Band bottom of a hexagonal array of antidots with space group P3̄m1

A particle in the infinite continuum has H = −∇²/(4π²) + V. The cell is spanned by two unit vectors 120° apart and a perpendicular one of length 1. With centres in fractional coordinates, V = 0.3 in balls of radius 0.25 centred at (1/3, 2/3, 1/3) and (2/3, 1/3, 2/3); and V = 0 elsewhere. Bound its least energy E₀.

Bounds are rounded outwards (lower ones down, upper ones up), and each term in a sum's upper bound is rounded up. Percentage widths come from the printed numbers.

The balls fill f = 2×(4π/3)×0.25³/(√3/2) ≈ 0.151149947 of the cell. So ⟨V⟩ ≈ 0.04534498, its variance is σ² ≈ 0.01155, and 0 ≤ E₀ ≤ 0.04535. Wave vectors are listed in the reciprocal basis, so exp(2πi G·r) is periodic for integers G = (h, j, l), and |G|² = (4/3)[h² + hj + j² + 0.75l²]. The ground state is periodic, and every wave but the constant has kinetic energy t = |G|² ≥ 1. Temple's bound is ⟨V⟩ − σ²/(1 − ⟨V⟩) ≥ 0.0332. Capping all those t at 1 lowers H to 1 + V minus the projector on the constant. So E is a lower bound if 1 + V − E is positive, with harmonic mean at least 1. At E = 0.03587 that mean is 1/(0.151149947/1.26413 + 0.848850053/0.96413) ≈ 1.000001.

The Fourier coefficients are V(G) = V f F S, where F = 3(sin x − x cos x)/x³ at x = 2π|G| × radius, and S is the mean of exp(−2πi G·r) over the centres. Let w sum |V(G)|² over a set of equivalent G, so that by Parseval the w total σ². Off the constant, H ≥ t, so by the Schur complement any E below 1 with Σ w/(t − E) ≤ ⟨V⟩ − E is a lower bound. Try E = 0.04066, with F and w calculated from unrounded values:

G | count | t | x | F | S | w | w/(t − 0.04066) ≤
(0, 0, 1) | 2 | 1 | 1.57 | 0.774 | −0.5 | 0.0006160 | 0.000643
(1, 0, 0) | 6 | 4/3 | 1.81 | 0.707 | −0.5 | 0.001543 | 0.001194
(1, 0, 1) | 6 | 7/3 | 2.40 | 0.531 | −0.5 | 0.0008691 | 0.000380
(0, 1, 1) | 6 | 7/3 | 2.40 | 0.531 | 1 | 0.003476 | 0.001517
(1, 1, 0) | 6 | 4 | 3.14 | 0.304 | 1 | 0.001140 | 0.000288
(0, 0, 2) | 2 | 4 | 3.14 | 0.304 | −0.5 | 9.50×10⁻⁵ | 0.000024
(1, 1, 1) | 12 | 5 | 3.51 | 0.202 | −0.5 | 0.000251 | 0.000051
(2, 0, 0) | 6 | 16/3 | 3.63 | 0.172 | −0.5 | 9.15×10⁻⁵ | 0.000018
(1, 0, 2) | 6 | 16/3 | 3.63 | 0.172 | 1 | 0.000366 | 0.000070
(0, 1, 2) | 6 | 16/3 | 3.63 | 0.172 | −0.5 | 9.15×10⁻⁵ | 0.000018

The remaining 0.00301, or 26% of σ², has t ≥ 19/3 and adds at most 0.000479. The total, 0.004682, is under ⟨V⟩ − E ≥ 0.004684, so E₀ ≥ 0.04066, which beats 0.03587.

Now keep all waves below t = Λ, and write [g] for a function's matrix in them. Schur's bound subtracts ([V²] − [V]²)/(Λ − E) from [V]. Capping the kinetic energy at Λ replaces [V] by [1/(Λ + V − E)]⁻¹ − Λ + E, since a positive g is at least [1/g]⁻¹. Either way, E is a lower bound if t plus that matrix has no eigenvalue below E.

waves | Λ | Ritz (upper) | Schur | capped | width/(⟨V⟩ − E₀) | time
1 | 1 | 0.0454 | 0.0333 | 0.0358 | 245% | 6 ms
21 | 4 | 0.0420 | 0.0408 | 0.0408 | 31% | 4 ms
59 | 19/3 | 0.04154 | 0.04110 | 0.04111 | 11% | 8 ms
145 | 12 | 0.04151 | 0.04130 | 0.04130 | 5.4% | 27 ms
405 | 25 | 0.041443 | 0.041381 | 0.041382 | 1.6% | 0.2 s
1057 | 44 | 0.041431 | 0.041405 | 0.041405 | 0.66% | 2.9 s

So 0.041405 ≤ E₀ ≤ 0.041431. The table's percentages take ⟨V⟩ − E₀ as 0.00391398. From 145 waves on, the width falls about as Λ^−1.6. The Ritz state has kinetic energy 0.0036, and 13% of its weight in the balls, which fill 15%.

Second-order perturbation theory has Σw/t ≈ 0.000616 + 0.001157 + 0.000372 + 0.001490 + 0.000285 + 0.000024 + 0.000050 + 0.000017 + 0.000069 + 0.000017, plus at most 0.000476. Its energy, in [0.04077, 0.04125], is provably too low.

At other strengths:

V scaled by | ⟨V⟩ | capped, one wave | E₀ from 405 waves
−1 | −0.04534 | −0.05969 | [−0.049962, −0.049887]
0.25 | 0.01134 | 0.01065 | [0.011074, 0.011079]
1 | 0.04534 | 0.03587 | [0.041382, 0.041443]
4 | 0.18138 | 0.08579 | [0.13000, 0.13073]